16 strictly correlated electrons in a Gaussian dot

In the continuous plane, 16 electrons have a density ρ ∝ exp(−r²). Pairs at distance d repel with w = 1/d. V is the least mean repulsion of any plan, a joint distribution of the 16 positions with density ρ.

Bounds on V and on integrals are rounded outwards (lower ones down, upper ones up), and percentages come from the printed numbers unless stated otherwise. The tangent's constant term is rounded down.

For a closed-form bound, project each position stereographically to a unit vector X in three dimensions, with r = 0.71 on the equator. Then 1/d = cc′/|X − X′| for c² = 1.42/(0.5041 + r²). By its tangent in |X − X′|² near 1.45², 1/|X − X′| is at least 0.7064 + 0.328 X·X′. The pair sums are squares of Σc and ΣcX less self-terms, and a mean square is at least the squared mean. With ∫ρc ≥ 17.64, ∫ρc² ≤ 20.87 and |∫ρcX| ≥ 0.93, this gives V ≥ ½[0.7064(17.64² − 20.87) + 0.328(0.93² − 20.87)] ≥ 99.

Upper bounds. The mean number N(r) within r is 1, 2, … at r = 0.254, 0.365, 0.456, 0.536, 0.612, 0.686, 0.759, 0.833, 0.909, 0.990, 1.08, 1.18, 1.29, 1.44, 1.67. Cut ρ into 1600 thin annuli of equal weight, deal them into 100 equally likely configurations, optimize each one's angles and rotate it at random. Placing electrons at N(r) = t, 1 + t, 2 + t, … for 0 < t < 1 gives V ≤ 114.070, the zigzag t, 2 − t, 2 + t, 4 − t, 4 + t, … gives 113.916, and annealing the deal gives 113.798 (8 s).

Lower bounds. Suppose w ≥ g = u(r) + u(r′) + Σ_{l≤L} K_l(r, r′) cos lθ at all radii and mutual angles θ, where each kernel K_l is positive semidefinite. Summed over all pairs and self-pairs, its term is a sum of squared multipole moments, which average at least those of ρ (zero for l > 0). So V ≥ 15∫ρu + ½∬ρρK₀ − ½Σ∫ρK_l(r, r). A semidefinite program finds g in 20 radial splines, and interval arithmetic checks it everywhere, lowering it slightly where needed. Gaps to the best plan are relative to its repulsion:
L | unknowns | V ≥ | gap | time | g at r = r′ = 0.83
0 | 210 | 78.667 | 31% | 5 s | 0.602
1 | 420 | 100.448 | 12% | 8 s | 0.849 + 0.369 cos θ
2 | 630 | 108.456 | 4.7% | 9 s | 0.993 + 0.573 cos θ + 0.182 cos 2θ
3 | 840 | 111.749 | 1.8% | 11 s | 1.090 + 0.718 cos θ + 0.299 cos 2θ + 0.098 cos 3θ
4 | 1050 | 113.054 | 0.65% | 14 s | 1.154 + 0.817 cos θ + 0.374 cos 2θ + 0.160 cos 3θ + 0.052 cos 4θ
6 | 1470 | 113.684 | 0.10% | 19 s | 1.220 + 0.926 cos θ + 0.464 cos 2θ + 0.232 cos 3θ + 0.107 cos 4θ + 0.042 cos 5θ + 0.011 cos 6θ
8 | 1890 | 113.697 | 0.089% | 27 s | 1.227 + 0.938 cos θ + 0.475 cos 2θ + 0.242 cos 3θ + 0.115 cos 4θ + 0.048 cos 5θ + 0.015 cos 6θ + 0.003 cos 7θ
Terms of g under 0.0005 in size are left out.

So 113.697 ≤ V ≤ 113.798. What follows is uncertified. In the best plan, multipole fluctuations account for 9% of the unrounded gap (l = 0), 5% (l = 1), 11% (l = 2), 4% (l = 3), 3% (l = 4), 3% (l = 5) and 2% (l = 6). The rest is any other l, w − g on the plan's pairs, and discretization.

The bound's derivative approximates the Kantorovich potential v = δV/δρ; a trap −v would balance the repulsion. The last three columns are averages over the best plan, for an electron at r and for the count within r:
r | N(r) | ρ | v − v(2.1) | r² × outward force | distance to nearest neighbour | count's variance
0.11 | 0.19 | 5.0 | 14.2 | 0.03 | 0.44 | 0.2
0.2 | 0.63 | 4.9 | 13.9 | 0.18 | 0.44 | 0.2
0.39 | 2.26 | 4.4 | 12.8 | 1.15 | 0.47 | 0.4
0.53 | 3.92 | 3.8 | 11.6 | 2.54 | 0.50 | 0.5
0.65 | 5.51 | 3.3 | 10.5 | 4.24 | 0.52 | 0.8
0.77 | 7.16 | 2.8 | 9.23 | 6.14 | 0.55 | 0.4
0.9 | 8.88 | 2.3 | 7.89 | 8.24 | 0.61 | 0.4
1 | 10.11 | 1.9 | 6.88 | 9.90 | 0.60 | 1.4
1.2 | 12.21 | 1.2 | 5.04 | 12.20 | 0.69 | 0.2
1.4 | 13.75 | 0.72 | 3.49 | 13.71 | 0.78 | 1.6
1.8 | 15.37 | 0.20 | 1.20 | 14.99 | 1.0 | 0.4
2.1 | 15.81 | 0.062 | 0 | 15.20 | 1.3 | 0.2

How closely the rounded series for g follow w at r = r′ = 0.83 (rounded and not yet lowered, they can slightly exceed it):
θ | w | L = 1 | L = 2 | L = 4 | L = 8
15° | 4.615 | 1.205 | 1.704 | 2.406 | 2.785
30° | 2.328 | 1.169 | 1.580 | 2.023 | 2.160
45° | 1.574 | 1.110 | 1.398 | 1.567 | 1.572
60° | 1.205 | 1.034 | 1.189 | 1.190 | 1.200
75° | 0.990 | 0.945 | 0.984 | 0.954 | 0.988
90° | 0.852 | 0.849 | 0.811 | 0.832 | 0.852
105° | 0.759 | 0.753 | 0.687 | 0.758 | 0.758
120° | 0.696 | 0.665 | 0.616 | 0.693 | 0.695
150° | 0.624 | 0.529 | 0.588 | 0.607 | 0.624
180° | 0.602 | 0.480 | 0.602 | 0.603 | 0.601

Each program's dual is a relaxed pair distribution. In any plan 16 + 2⟨Σ_{i<j} cos lθ⟩ is a mean square, but these distributions need to keep it nonnegative only for l ≤ L:
l | L = 1 | L = 2 | L = 4 | L = 8 | plan
1 | 0.1 | 0.3 | 0.05 | 0.05 | 0.01
2 | −215 | 0.3 | 1.5 | 1.5 | 1.6
3 | 58 | −199 | 0.4 | 2.4 | 1.2
4 | 231 | 74 | 6 | 0.4 | 1.6
5 | −52 | 32 | −144 | 12 | 7
6 | −172 | 191 | 96 | 10 | 8